Raising a lower bound with batches of operators: 3 electrons in 5 orbitals of LiBe at 2.50 Å

LiBe, with its nuclei 2.50 Å apart along z. We keep 3 electrons in 5 localized ROHF/cc-pVDZ orbitals of the doublet, and freeze the other 4. Filled in the mean field: 1 = σ(Li–Be). Half filled: 2 = σ′(Li–Be). Empty: 3 = px(Li), 4 = py(Li), 5 = σ*(Li–Be).

Let a_p and b_p remove an up and a down electron from orbital p, and E_pq = a_p†a_q + b_p†b_q. Then H = Σ h_pq E_pq + ½ Σ (pq|rs) (E_pq E_rs − δ_qr E_ps) is defined by these rounded integrals, with h_pq = h_qp and (pq|rs) = (qp|rs) = (rs|pq). Any others are set to zero. That can drop small repulsion integrals, apart from their mean field, which we add to h. With that and the rounding, this H is only a model of the active space. Energies are in millihartree.
h11 = −859, h22 = −675, h33 = −444, h44 = −444, h55 = −515, h12 = 31, h15 = 114, h25 = 26
(11|11) = 329, (11|22) = 259, (11|33) = 190, (11|44) = 190, (11|55) = 291, (22|22) = 298, (22|33) = 156, (22|44) = 156, (22|55) = 234, (33|33) = 217, (33|44) = 193, (33|55) = 188, (44|44) = 217, (44|55) = 188, (55|55) = 275
(12|12) = 43, (13|13) = 14, (14|14) = 14, (15|15) = 54, (23|23) = 13, (24|24) = 13, (25|25) = 25, (34|34) = 12, (35|35) = 23, (45|45) = 23
(11|12) = 11, (11|15) = −70, (11|25) = −11, (22|12) = −42, (22|15) = −33, (22|25) = −36, (33|12) = 31, (33|15) = 7, (33|25) = 26, (44|12) = 31, (44|15) = 7, (44|25) = 26, (55|12) = 13, (55|15) = −60, (55|25) = −8
(12|15) = 3, (12|25) = 23, (13|23) = 13, (13|35) = 17, (14|24) = 13, (14|45) = 17, (15|25) = 17, (23|35) = 16, (24|45) = 16

E₀ is the lowest energy of this finite-basis H for 3 electrons with total spin 1/2. ⟨H⟩ is linear in the moments γ_pq = ⟨E_pq⟩ and Γ(pq|rs) = ⟨E_pq E_rs⟩ − δ_qr γ_ps, the spin-free one- and two-electron reduced density matrices (RDMs). As H is real, we can take the state to be real, with γ_pq = γ_qp and Γ(pq|rs) = Γ(rs|pq) = Γ(qp|sr). Minimizing ⟨H⟩ over all values of the moments that meet a chosen set of necessary conditions is a semidefinite program, and gives a lower bound (the variational 2-RDM method, or bootstrap).

Our operators are the excitations E_pq, the triplet excitations M_pq = √6 b_p†a_q, the singlet pairs S_pq = b_q a_p + b_p a_q, the triplet pairs T_pq = √6 a_q a_p, the hole pairs S† and T†, and c_p = √2 a_p and c†. The square roots only clear fractions. Averaging a state over all directions of its spin leaves γ and Γ unchanged, so we always do so, for trial states too. Then γ and Γ determine the averages of our operators' products, through ⟨a_p†a_q⟩ = γ_pq/2, ⟨a_p†b_r†b_s a_q⟩ = [2Γ(pq|rs) + Γ(ps|rq)]/6 and ⟨a_p†a_r†a_s a_q⟩ = [Γ(pq|rs) − Γ(ps|rq)]/6, and the same with a and b exchanged.

The N-representability conditions that we impose are:
- Sum rules, two for the number of electrons and one for the total spin: Σ γ_pp = 3, Σ_r Γ(pq|rr) = 2γ_pq and Σ Γ(pq|qp) = 0.
- The square O†O has ⟨O†O⟩ ≥ 0 for every real combination O of the operators in a chosen basis, so that their moment matrix ⟨A†B⟩ is positive semidefinite. It has a block for each type of operator, and the constant 1 counts as type E. Complete blocks give the P (S, T), Q (S†, T†) and G (E, M) conditions.

For a cubic operator O, the three-body terms cancel in the anticommutator {O†, O} = O†O + OO†, which we take as its square. So ⟨{O†, O}⟩ ≥ 0 is one more condition on the same moments (Erdahl). Cubic operators in the basis get blocks of their own, with entries ⟨{A†, B}⟩. The blocks Ec and Ma hold the products E_pq c_r (spin 1/2) and M_pq a_r (spin 3/2), and if complete they give the T2 condition. Sc and Ta hold S_pq c_r (spin 1/2) and T_pq a_r (spin 3/2), and give T1. Not all are independent, as S_pq c_r + S_qr c_p + S_rp c_q = 0.

This H is small enough to diagonalize, so we do that first. To make a trial state, we take the main kets of the exact lowest state, and optimize and round their amplitudes. This trial state, which we don't normalize, gives an upper bound. In its kets, pq creates the singlet pair a_p†b_q† + a_q†b_p†, pp creates a_p†b_p†, and a lone p creates a_p†.
ψ = 200|11 2⟩ − 19|55 2⟩ − 16|12 5⟩ − 7|15 2⟩ + 7|55 1⟩ + 6|33 1⟩ + 6|44 1⟩ + 5|11 5⟩ − 5|33 2⟩ − 5|44 2⟩
Its energy is U ≈ −1598.854, and its correlation energy, counted from its first ket, is 9.9. The orbitals hold 1.97, 1.00, 0.00, 0.00 and 0.03 electrons. By the gap we mean U minus the lower bound, and by a gain or loss a rise or fall of the lower bound. We also use E₀ to judge our progress and decide when to stop.

We start with every linear and quadratic operator in the basis. The bound is then −1599.820.

For a large molecule, one solve for each operator is too slow, so here we add batches of up to 6. A candidate is an operator or small group that would give its block a negative eigenvalue at the minimizer, and its square is that of the lowest eigenvector. In each round we shortlist up to 80 candidates, by cheap estimates that use ψ. Choices are made before rounding, and ties or very near ties are broken arbitrarily. Gains, losses and computed bounds follow from the rounded gaps, so a very small gain or loss shows as zero. Moments, matrix entries, weights and other diagnostics are each rounded from unrounded values, so they can disagree in the last digits, or show as zero when small. Numbers are computed in floating point unless they are called proved. Proved bounds are rounded outwards, and the windows between them come from the printed numbers, as do percentages. By the minimizer we mean the optimal moments, taken near their analytic centre if they aren't unique.

If a square averages to −v at the minimizer, forcing it up to zero should raise the bound by about kv²/2, where k is its stiffness. A new operator often gains more than that, since it allows other squares too. One extra solve gives the stiffness of every square: 1/k = gᵀ(∇²Φ)⁻¹g, where g is the gradient of that average with respect to the independent moments, and Φ = −μ Σ log det is the interior-point solver's barrier, summed over the blocks and scalar inequalities, at the central path's point with μ = gap/200.

Candidates can overlap, if they push the minimizer the same way. With C_ij = g_iᵀ(∇²Φ)⁻¹g_j, the overlap of two is C_ij/√(C_ii C_jj), and a batch's joint estimate is the maximum of w·v − wᵀCw/2 over weights w ≥ 0. We fill batches in several ways: by violation per operator, by estimate per operator, by whatever adds most to the joint estimate per operator, and by estimate within each of the two most promising blocks, if that gives a full batch that is new. To offset the factors √6, we divide the violations in blocks Ma and Ta by 1.5 before comparing them. We then solve again for each batch and keep the best. The gains of single candidates and pairs are shown only for comparison, and the pairs are mostly those with the lowest and highest overlaps.

The dual solution is a certificate: it writes ⟨H⟩ as the bound plus nonnegative terms, such as weighted squares. A term's slack is its value in ψ, so the slacks add up to the gap and show where the bound, or ψ, falls short. In a tight certificate, an operator's square can therefore have a large weight only if the operator nearly annihilates ψ. A certificate's split into squares isn't unique, so squares that we quote in different places can come from different splits.

Round 1. The gap is 0.966.
Terms with most slack, taking at most one from each block: the square of S15 − 0.94 S25 + 0.3 S22 − 0.15 S12 + … with weight 24 has 0.27; the square of M15 + 0.2 M11 + 0.14 M25 − 0.1 M51 + … with weight 64 has 0.25.
The candidates in any of the batches:
add | lowest eigenvector of the enlarged matrix | eigenvalue −v | eigenvector's square in ψ | k | kv²/2 | gain
E21c1, E25c1, E25c5 | E25c1 + 0.1 E21c1 − 0.1 E25c5 | −0.013 | 0.0060 | 2400 | 0.20 | 0.148
M11a2 | M11a2 | −0.0093 | 0.016 | 1100 | 0.048 | 0.056
M11a2, M11a5, M51a2 | 0.9 M11a2 + 0.3 M11a5 − 0.05 M51a2 | −0.016 | 0.010 | 1200 | 0.15 | 0.123
S11c2, S12c5, S25c1, S55c2 | 0.8 S25c1 − 0.6 S12c5 − 0.07 S11c2 + 0.07 S55c2 | −0.025 | 0.0089 | 1000 | 0.31 | 0.291
S11c2, S25c1, S55c2 | S25c1 − 0.05 S11c2 + 0.05 S55c2 | −0.015 | 0.0060 | 3100 | 0.35 | 0.208
S15c3 | S15c3 | −0.00015 | 0.0044 | 3700 | <0.001 | 0.000
S33c1, S44c1, S55c1 | S55c1 − 0.2 S33c1 − 0.2 S44c1 | −0.0087 | 0.010 | 1300 | 0.049 | 0.043
Some pairs of them:
one | other | overlap | gain from both
E21c1, E25c1, E25c5 | S11c2, S12c5, S25c1, S55c2 | 0.68 | 0.291
E21c1, E25c1, E25c5 | S11c2, S25c1, S55c2 | 0.71 | 0.208
E21c1, E25c1, E25c5 | S15c3 | −0.03 | 0.148
M11a2, M11a5, M51a2 | S11c2, S12c5, S25c1, S55c2 | 0.17 | 0.298
The batches:
filled by | candidates | sum of estimates | joint estimate | gain
most violated | S11c2, S12c5, S25c1, S55c2; M11a2; S15c3 | 0.358 | 0.34 | 0.291
highest estimates | S11c2, S25c1, S55c2; E21c1, E25c1, E25c5 | 0.55 | 0.35 | 0.208
best joint estimate | S11c2, S25c1, S55c2; M11a2, M11a5, M51a2 | 0.50 | 0.37 | 0.208
block Sc only | S11c2, S25c1, S55c2; S33c1, S44c1, S55c1 | 0.399 | 0.35 | 0.249
We keep M11a2, S11c2, S12c5, S15c3, S25c1 and S55c2.

Round 2. The gap is 0.675.
Terms with most slack: the square of S25c1 − 0.7 S12c5 − 0.09 S11c2 + 0.09 S55c2 with weight 12 has 0.16; the square of S11† + 0.56 S22† − 0.36 S15† + 0.18 S12† + … with weight 17 has 0.11; the square of M15 + 0.11 M25 + 0.1 M11 − 0.09 M51 + … with weight 60 has 0.11.
The off-diagonal moments that lower the minimizer's energy most, relative to ψ, are Γ(11|15) = 0.013 (0.009 in ψ; coefficient −140 in ⟨H⟩, counting every term with this moment), Γ(12|12) = −0.007 (0.000 in ψ; coefficient 43 in ⟨H⟩), γ12 = −0.011 (−0.008 in ψ; coefficient 62 in ⟨H⟩) and Γ(15|15) = −0.190 (−0.186 in ψ; coefficient 54 in ⟨H⟩).
The candidates in any of the batches:
add | eigenvector | −v | in ψ | k | kv²/2 | gain
M52a5 | 0.9 M11a2 + 0.4 M52a5 | −0.0023 | 0.0082 | 1600 | 0.004 | 0.005
S11c5, S33c5, S44c5 | 0.8 S12c5 + 0.4 S11c5 − 0.4 S25c1 − 0.07 S55c2 + … | −0.011 | 0.0041 | 3900 | 0.24 | 0.247
S22c1 | 0.7 S25c1 − 0.5 S12c5 − 0.4 S22c1 + 0.08 S55c2 + … | −0.0036 | 0.0082 | 1800 | 0.012 | 0.025
S22c5 | 0.8 S12c5 − 0.4 S25c1 − 0.4 S22c5 + 0.07 S11c2 + … | −0.0049 | 0.0047 | 2500 | 0.030 | 0.044
S33c1 | 0.9 S25c1 − 0.5 S12c5 + 0.07 S55c2 − 0.06 S33c1 + … | −0.00047 | 0.0081 | 44000 | 0.005 | 0.007
S44c1 | 0.9 S25c1 − 0.5 S12c5 + 0.07 S55c2 − 0.06 S44c1 + … | −0.00047 | 0.0081 | 44000 | 0.005 | 0.007
Some pairs of them:
one | other | overlap | gain from both
M52a5 | S22c5 | 0.44 | 0.044
S11c5, S33c5, S44c5 | S44c1 | 0.13 | 0.254
S22c1 | S44c1 | −0.01 | 0.034
S33c1 | S44c1 | 0.78 | 0.013
The batches:
filled by | candidates | sum of estimates | joint estimate | gain
most violated | S22c5; S11c5, S33c5, S44c5; S22c1; M52a5 | 0.286 | 0.25 | 0.368
highest estimates | S11c5, S33c5, S44c5; S22c5; S22c1; S33c1 | 0.287 | 0.25 | 0.376
best joint estimate | S11c5, S33c5, S44c5; S22c5; S44c1; S33c1 | 0.280 | 0.25 | 0.352
We keep S11c5, S22c1, S22c5, S33c1, S33c5 and S44c5. To see why S11c5 and S33c5 go together, note that (S11c5)†|33 2⟩ = (S33c5)†|11 2⟩. These kets have amplitudes −5 and 200 in ψ, so they cancel in the adjoint of S11c5 + 0.025 S33c5. Its square averages to 0.0074 in ψ, against 0.012 for S11c5 alone. The new certificate has S33c5 in the square of S12c5 + 0.78 S11c5 + 0.12 S25c1 + 0.04 S33c5 + …, with weight 20, and its cross terms with S33c5 supply 4.7 of the coefficient 14 of Γ(13|13) in ⟨H⟩.

Round 3. The gap is 0.299.
The candidates in any of the batches:
add | eigenvector | −v | in ψ | k | kv²/2 | gain
M11a5, M21a2, M21a5, M51a2 | 0.8 M11a2 + 0.6 M11a5 + 0.3 M21a5 − 0.05 M21a2 + … | −0.00092 | 0.0060 | 2200 | 0.001 | 0.001
M31a3, M32a3 | 0.9 M31a3 + 0.4 M32a3 + 0.1 M11a2 | −0.000035 | 0.00017 | 3900 | <0.001 | 0.000
S33c2 | 0.7 S11c5 + 0.6 S25c1 + 0.3 S22c5 + 0.005 S33c2 + … | −0.000058 | 0.0021 | 320000 | 0.001 | 0.001
S44c1, S55c1 | 0.6 S25c1 + 0.6 S11c5 + 0.4 S55c1 + 0.2 S22c5 + … | −0.0024 | 0.0019 | 6200 | 0.018 | 0.045
S44c2 | 0.7 S11c5 + 0.6 S25c1 + 0.3 S22c5 + 0.006 S44c2 + … | −0.000062 | 0.0021 | 300000 | 0.001 | 0.001
Some pairs of them:
one | other | overlap | gain from both
M11a5, M21a2, M21a5, M51a2 | S44c1, S55c1 | −0.39 | 0.051
S33c2 | S44c2 | 0.92 | 0.003
S44c1, S55c1 | S44c2 | 0.01 | 0.047
The batches:
filled by | candidates | sum of estimates | joint estimate | gain
most violated | S44c1, S55c1; M11a5, M21a2, M21a5, M51a2 | 0.019 | 0.026 | 0.051
highest estimates | S44c1, S55c1; S44c2; S33c2; M31a3, M32a3 | 0.020 | 0.018 | 0.053
best joint estimate | S44c1, S55c1; M11a5, M21a2, M21a5, M51a2 | 0.019 | 0.026 | 0.051
block Ma only | M11a5, M21a2, M21a5, M51a2; M31a3, M32a3 | 0.001 | 0.001 | 0.006
We keep M31a3, M32a3, S33c2, S44c1, S44c2 and S55c1. The new certificate has M31a3 in the square of M31a3 + 0.58 M32a3 + 0.18 M11a2, with weight 1.3.

Round 4. The gap is 0.246.
Terms with most slack: the square of S11c5 + 0.82 S25c1 + 0.54 S12c5 + 0.35 S55c1 + … with weight 19 has 0.07; the square of M15 − 0.09 M51 − 0.08 M22 − 0.08 M55 + … with weight 68 has 0.07; the square of S15 − 0.86 S44 − 0.86 S33 + 0.7 S55 + … with weight 12 has 0.031.
The candidates in any of the batches:
add | eigenvector | −v | in ψ | k | kv²/2 | gain
E31c3, E33c1 | 0.9 E31c3 + 0.4 E33c1 | −0.00046 | 0.000002 | 37000 | 0.004 | 0.005
M11a5, M21a2, M21a5, M51a2 | 0.7 M11a2 + 0.5 M11a5 + 0.3 M31a3 + 0.3 M21a5 + … | −0.0021 | 0.0051 | 3800 | 0.008 | 0.011
M12a5 | 0.8 M31a3 + 0.5 M32a3 + 0.3 M11a2 + 0.013 M12a5 | −0.00023 | 0.0014 | 15000 | <0.001 | 0.001
M52a5 | 0.7 M31a3 + 0.5 M11a2 + 0.4 M32a3 + 0.3 M52a5 | −0.00038 | 0.0021 | 16000 | 0.001 | 0.002
Some pairs of them:
one | other | overlap | gain from both
E31c3, E33c1 | M11a5, M21a2, M21a5, M51a2 | 0.25 | 0.012
E31c3, E33c1 | M12a5 | 0.37 | 0.005
M11a5, M21a2, M21a5, M51a2 | M52a5 | 0.52 | 0.015
M12a5 | M52a5 | 0.93 | 0.002
The batches:
filled by | candidates | sum of estimates | joint estimate | gain
most violated | M11a5, M21a2, M21a5, M51a2; M52a5; M12a5 | 0.009 | 0.009 | 0.026
highest estimates | M11a5, M21a2, M21a5, M51a2; E31c3, E33c1 | 0.012 | 0.010 | 0.012
best joint estimate | M11a5, M21a2, M21a5, M51a2; E31c3, E33c1 | 0.012 | 0.010 | 0.012
We keep M11a5, M12a5, M21a2, M21a5, M51a2 and M52a5. Note that M11a5|12 5⟩ = −M21a2|11 2⟩. These kets have amplitudes −16 and 200 in ψ, so they cancel in M11a5 − 0.08 M21a2. Its square averages to 0.024 in ψ, against 0.046 for M11a5 alone. The new certificate has M21a2 in the square of M11a2 + 0.57 M31a3 + 0.55 M11a5 − 0.05 M21a2 + …, with weight 7.0.

With 24 operators added, the bound is −1599.074 and the gap is 0.220. We stop here, because we find too few candidates to choose between batches.

To judge what completing one block would gain, we can add up kv²/2 over the negative eigenvectors that it would have at the last minimizer:
block | lowest eigenvalue | Σ kv²/2 | gain
Ec | −0.0036 | 0.27 | 0.160
Ma | −0.0024 | 0.040 | 0.042
Sc | −0.0014 | 0.002 | 0.002
Ta | 0.0094 | 0 | 0.000
Completing every cubic block would leave a gap of 0.051.

The sum-of-squares certificate for the conditions that we chose, rounded to rational numbers and verified in exact arithmetic, proves E₀ ≥ −1599.075. These are some of its main squares:
weight | operator | slack
60 | M15 − 0.09 M51 − 0.08 M22 − 0.07 M55 + … | 0.057
52 | E15 − 0.11 E25 + 0.09 E51 + 0.07 E33 + … | 0.009
28 | S55 + 0.39 S22 − 0.2 S25 + 0.09 S11 + … | 0.011
30 | S12c5 − 0.29 S22c5 + 0.28 S11c5 − 0.13 S25c1 + … | 0.022
20 | S11c5 + 0.59 S25c1 − 0.39 S22c1 + 0.37 S22c5 + … | 0.047
7.0 | M11a2 + 0.56 M31a3 + 0.55 M11a5 − 0.51 M52a5 + … | 0.047
Note that S55|55 2⟩ = S11|11 2⟩. These kets have amplitudes −19 and 200 in ψ, so they cancel in S55 + 0.095 S11. Its square averages to 0.0048 in ψ, against 0.040 for S55 alone.
Since S12c5 takes an electron from the nearly empty σ*(Li–Be), and its adjoint puts an electron into the nearly full σ(Li–Be), both nearly annihilate ψ, and its square averages to only 0.036 there.
Since S11c5 takes an electron from the nearly empty σ*(Li–Be), and its adjoint puts an electron into the nearly full σ(Li–Be), both nearly annihilate ψ, and its square averages to only 0.012 there.

With the trial state, we have proved −1599.075 ≤ E₀ ≤ −1598.854, a window of 0.221, or 2.2% of ψ's correlation energy. Our earlier diagonalization gave E₀ ≈ −1598.872, so the lower bound is off by 0.203 and the upper by 0.018.